Moment hierarchy for a compass-type model on a bond-depleted checkerboard lattice, K = (−1, −1, −1)

Spins 1/2 with Pauli matrices σ = (X, Y, Z) sit on an infinite checkerboard lattice with 1/2 of its bonds removed. Its 2D cell has four sites (A, B1, B2, C), and B1(1,0) is B1 shifted by (1,0) cells. Each cell's six bonds form three symmetry classes:
class 1, K₁ = −1: x-bond A–B2; y-bond A–B1 (making three-site paths)
class 2, K₂ = −1: x-bond A–B1(1,0); y-bond A–B2(1,0) (making three-site paths)
class 3, K₃ = −1: x-bond A–C; y-bond A–C(0,1) (making chains)
H = Σ K σᵞᵢσᵞⱼ counts each bond once. Here γ is the bond's own axis. Bound the ground-state energy per site, e.

Bounds and proved ranges are rounded outwards (lower ends down, upper ends up). Gaps and percentages come from the printed numbers.

Let k₁, k₂, k₃ be the means of ⟨σᵞσᵞ⟩ over each class. Then e = −0.5 k₁ − 0.5 k₂ − 0.5 k₃. A symmetry that permutes the bonds' axes permutes X, Y and Z with them, by a rotation that includes time reversal if the permutation is odd. Squares give a first bound. Products are symmetrized, so that anticommuting strings cancel, and a string outside H is bounded by ±1.
Call A site 0 and B2, B1, B1(1,0), B2(1,0), C, C(0,1) sites 1 to 6, with T₁ = X₀X₁+Y₀Y₂, T₂ = X₀X₃+Y₀Y₄ and T₃ = X₀X₅+Y₀Y₆. For V = −4.1 + T₁ + T₂ + 0.9 T₃,
  0 ≤ V² = 16.81 − 8.2 T₁ − 8.2 T₂ − 7.38 T₃ + T₁² + 2T₁T₂ + 1.8 T₁T₃ + T₂² + 1.8 T₂T₃ + 0.81 T₃².
On average T₁ = 2k₁, T₂ = 2k₂, T₃ = 2k₃, T₁² = 2, T₁T₂ ≤ 2, T₁T₃ ≤ 2, T₂² = 2, T₂T₃ ≤ 2 and T₃² = 2, so −16.4 k₁ − 16.4 k₂ − 14.76 k₃ ≥ −33.63.
Call C site 0 and A, A(0,−1) sites 1 to 2, with T₁ = X₀X₁+Y₀Y₂. For V = −1.4 + T₁,
  0 ≤ V² = 1.96 − 2.8 T₁ + T₁².
On average T₁ = 2k₃ and T₁² = 2, so −5.6 k₃ ≥ −3.96.
Multiplying by 0.03049 and 0.008929 and adding gives e ≥ −1.06074 + R, with the remainder R = 0.00004 k₁ + 0.00004 k₂ + 0.00004 k₃ (rounded away from zero). Since k₁ ≥ −1, k₂ ≥ −1 and k₃ ≥ −1, R ≥ −0.00012. So e ≥ −1.0609.

Any state bounds e from above. These repeat a unit along the given cell vectors, perhaps with commuting or disjoint gates on top, so that interval arithmetic can evaluate them on the infinite lattice.
optimized unit | repeated by | e ≤
four unentangled spins | (1,0) (0,1) | −0.75 + 10⁻⁶
four spins with 6 commuting gates exp(−iθSᶻSᶻ), one a bond, in local axes | (1,0) (0,1) | −0.8471
one 16-site cluster | (4,0) (0,1) | −0.8366
one 16-site cluster joined by three 4-site gates | (2,0) (1,−2) | −0.8575

The matrix ⟨P†Q⟩ over any list of operators is positive semidefinite in every state. A ground state averaged over symmetries keeps its energy, so entries can be equated under translations and 2 point operations, and many vanish or coincide by spin symmetries and time reversal. Optimizing over the remaining entries, or moments, is a semidefinite program, whose dual certificate is verified in interval arithmetic. Lists are centred on A, B1 and C, with 1 included, and reach is the sum of an operator's sites' distances from the centre, in bonds. For example, with A, B2, B1, B1(1,0) as sites 0 to 3, the matrix's real part includes
P \ Q | X₀ | X₁ | X₃ | iZ₀Y₂
X₀ | 1 | k₁ | k₂ | k₁
X₁ | k₁ | 1 | ⟨X₁X₃⟩ | 0
X₃ | k₂ | ⟨X₁X₃⟩ | 1 | 0
iZ₀Y₂ | k₁ | 0 | 0 | 1

rung | operators added (how many at each centre) | moments | e ≥ | relative gap to −0.8575 | uncertified k₁, k₂, k₃ | seconds
1 | X, Y, Z to reach 1 (21+9+9); H's own bond strings to reach 1 (6+2+2) | 6 | −1.0607 | 24% | 0.71, 0.71, 0.71 | <0.1
2 | X, Y, Z to reach 8 (411+450+453); H's own bond strings to reach 11 (108+108+108) | 602 | −1.0607 | 24% | 0.71, 0.71, 0.71 | 0.4
3 | other Pauli strings on bonds to reach 15 (1536+1536+1536) | 615 | −0.9487 | 11% | 0.63, 0.63, 0.63 | 0.4
4 | products of spins two steps apart to reach 4 (405+324+333) | 1243 | −0.9115 | 6.3% | 0.61, 0.61, 0.61 | 1
5 | three-spin products to reach 4 (621+324+297) | 1341 | −0.8917 | 4.0% | 0.59, 0.59, 0.59 | 2
6 | H's own bond strings to reach 15 (192+192+192); products of spins two steps apart to reach 12 (3033+2880+2889); three-spin products to reach 7 (1323+1134+1215) | 4436 | −0.8883 | 3.6% | 0.59, 0.59, 0.59 | 35
Three-spin products live on connected triples.

Starting from rung 5's −0.8917, each group of operators is either dropped or extended by one shell, and the extensions' gains were used to choose rung 6:
operators | e ≥ if dropped | next reach (how many) | moments | e ≥ if extended
X, Y, Z | −0.8939 | not run | – | –
H's own bond strings | −0.8949 | 13 (150+140+142) | 1725 | −0.8916
other Pauli strings on bonds | −0.8932 | not run | – | –
products of spins two steps apart | −0.8992 | 6 (873+666+729) | 1620 | −0.8889
three-spin products | −0.9115 | 5 (621+864+837) | 1602 | −0.8916
Dropping three-spin products costs most, 0.0198 or 58% of that rung's gap. Of the extensions that were run, that of products of spins two steps apart gains most, 0.0028 or 8.2% of that rung's gap. Adding other Pauli strings on bonds gained 0.112 at first, but only 0.0015 of that is lost by dropping them now.

Rung 6 raises the −1.0609 worked out above to −0.8883, with a separate certificate that isn't printed. So −0.8883 ≤ e ≤ −0.8575, which is 0.1075 to 0.1383 below the unentangled state's −0.75. Diagonalizing 16 sites with periods (2,1) (2,−1) gives an uncertified −0.8799. Minimizing and maximizing a mean under rung 5 and e ≤ −0.8575 bounds it too.
symmetry-averaged mean | rung 6, uncertified | best trial state | proved range
k₁ | 0.593 | 0.572 | 0.456 to 0.680
k₂ | 0.593 | 0.573 | 0.456 to 0.680
k₃ | 0.591 | 0.570 | 0.490 to 0.635

At other values of K₂, rung 5 and a state with commuting gates, its repeating unit and angles chosen afresh for each row, give these bounds, beside the rung's uncertified means:
K₂ | e ≥ | e ≤ | relative gap | k₁ | k₂ | k₃
−1.75 | −1.1246 | −1.0704 | 5.1% | 0.54 | 0.64 | 0.58
−1.5 | −1.0451 | −0.9938 | 5.2% | 0.56 | 0.63 | 0.59
−1.25 | −0.9673 | −0.9192 | 5.2% | 0.58 | 0.61 | 0.59
−0.75 | −0.8189 | −0.7783 | 5.2% | 0.61 | 0.57 | 0.60
−0.5 | −0.7500 | −0.7138 | 5.1% | 0.64 | 0.53 | 0.60
0 | −0.6325 | −0.6284 | 0.65% | 0.67 | 0.00 | 0.59